Ground-state phase diagram of the Ising model on the centred rectangular lattice

The infinite centred rectangular lattice consists of the integer points (x, y) with x + y even, with metric R² = x² + 2y². Each site has a spin σ = ±1, and H = Σ J σᵢσⱼ, counting each pair once, with couplings labelled by symmetry class.

class | R² | example | pairs per site
1 | 3 | (0,0) to (1,1) | 2
3 | 8 | (0,0) to (0,2) | 1
4 | 11 | (0,0) to (3,1) | 2

Bound the ground-state energy per site, E₀, for all real J₁, J₃ and J₄.

With spatial averages C = ⟨σᵢσⱼ⟩, the energy per site is E = 2J₁C₁ + J₃C₃ + 2J₄C₄. An inequality that holds in every state of a small cluster can be averaged over all the cluster's symmetry images. That makes it a linear constraint on these moments in any configuration, periodic or not. Below, a, b, c, … are the values on a cluster's sites, in order, and brackets give the classes of their pairs.

On the triangle a (0,0), b (1,1), c (0,2) [ab, bc in class 1; ac in 3], ⟨(a−b+c)²⟩ = 3 − 4C₁ + 2C₃ ≥ 1, as the sum is odd, so L₁ = 1 − 2C₁ + C₃ ≥ 0.
On the triangle a (0,0), b (3,1), c (0,2) [ac in 3; ab, bc in 4], (a−b+c)² ≥ 1 gives L₂ = 1 + C₃ − 2C₄ ≥ 0.
On the sites of L₂, (a+b+c)² ≥ 1 gives L₃ = 1 + C₃ + 2C₄ ≥ 0.
On the sites of L₁, (a+b+c)² ≥ 1 gives L₄ = 1 + 2C₁ + C₃ ≥ 0.
On the parallelogram a (2,0), b (1,1), c (0,0), d (−1,1) [ab, bc, cd in 1; da in 4], one of a = b, b = c, c = d, d ≠ a must fail. Their failure rates obey 3(1 − C₁)/2 + (1 + C₄)/2 ≥ 1, or L₅ = 2 − 3C₁ + C₄ ≥ 0.
On the parallelogram a (2,0), b (−1,1), c (0,0), d (1,1) [bc, cd, da in 1; ab in 4], one of a = b, b ≠ c, c ≠ d, d ≠ a must fail. Their failure rates obey (1 − C₄)/2 + 3(1 + C₁)/2 ≥ 1, or L₆ = 2 + 3C₁ − C₄ ≥ 0.

These, with the obvious 1 − C₃ ≥ 0, enclose a polytope with 7 vertices. As E is linear, its least value at a vertex bounds E₀ from below.

vertex | k with Lₖ = 0 | C₁ | C₃ | C₄ | E
I | 1, 2, 5 | 1 | 1 | 1 | 2J₁ + J₃ + 2J₄
II | 1, 2, 3, 4 | 0 | −1 | 0 | −J₃
III | 3, 4, 6 | −1 | 1 | −1 | J₃ − 2J₁ − 2J₄
IV | 2, 6 | −1/3 | 1 | 1 | (3J₃ + 6J₄ − 2J₁)/3
V | 1, 3, 5 | 1/2 | 0 | −1/2 | J₁ − J₄
VI | 2, 4, 6 | −1/2 | 0 | 1/2 | J₄ − J₁
VII | 3, 5 | 1/3 | 1 | −1 | (2J₁ + 3J₃ − 6J₄)/3

Periodic structures realize these:
I: σ = +1 everywhere.
II: σ = −1 only where x − y ≡ 0 mod 4 (2-site cell).
III: σ = −1 only where x ≡ 0 mod 2 (2-site cell).
IV: σ = +1 only where x ≡ 0 mod 3 (3-site cell).
V: σ = −1 only where x − y ≡ 0, 2 mod 8 (4-site cell).
VI: σ = −1 only where 3x − y ≡ 0, 2 mod 8 (4-site cell).
VII: σ = −1 only where x ≡ 0, 1, 2 mod 6 (6-site cell).

As all 7 are realized, the bound is always exact. A realized vertex is a ground state wherever no adjacent vertex (in brackets) is lower:
I: J₁ + J₃ + J₄ ≤ 0 (II), J₁ ≤ 0 (IV), J₁ + J₃ + 3J₄ ≤ 0 (V), J₁ + 3J₄ ≤ 0 (VII).
II: J₁ + J₃ + J₄ ≥ 0 (I), J₃ ≥ J₁ + J₄ (III), J₁ + J₃ ≥ J₄ (V), J₃ + J₄ ≥ J₁ (VI).
III: J₁ + J₄ ≥ J₃ (II), J₁ + 3J₄ ≥ 0 (IV), J₁ + 3J₄ ≥ J₃ (VI), J₁ ≥ 0 (VII).
IV: J₁ ≥ 0 (I), J₁ + 3J₄ ≤ 0 (III), J₁ + 3J₃ + 3J₄ ≤ 0 (VI).
V: J₁ + J₃ + 3J₄ ≥ 0 (I), J₄ ≥ J₁ + J₃ (II), 3J₃ ≥ J₁ + 3J₄ (VII).
VI: J₁ ≥ J₃ + J₄ (II), J₃ ≥ J₁ + 3J₄ (III), J₁ + 3J₃ + 3J₄ ≥ 0 (IV).
VII: J₁ + 3J₄ ≥ 0 (I), J₁ ≤ 0 (III), J₁ + 3J₄ ≥ 3J₃ (V).

The last table starts from the box in which each moment has its own range, and admits the Lₖ by cluster size. It counts the region's vertices and those that a structure realizes. The searches whose results were kept took 0.5 s.

inequalities | vertices | realized | relative volume
none | 8 | 2 | 3.60
up to 3 sites | 5 | 3 | 1.20
up to 4 sites | 7 | 7 | 1.00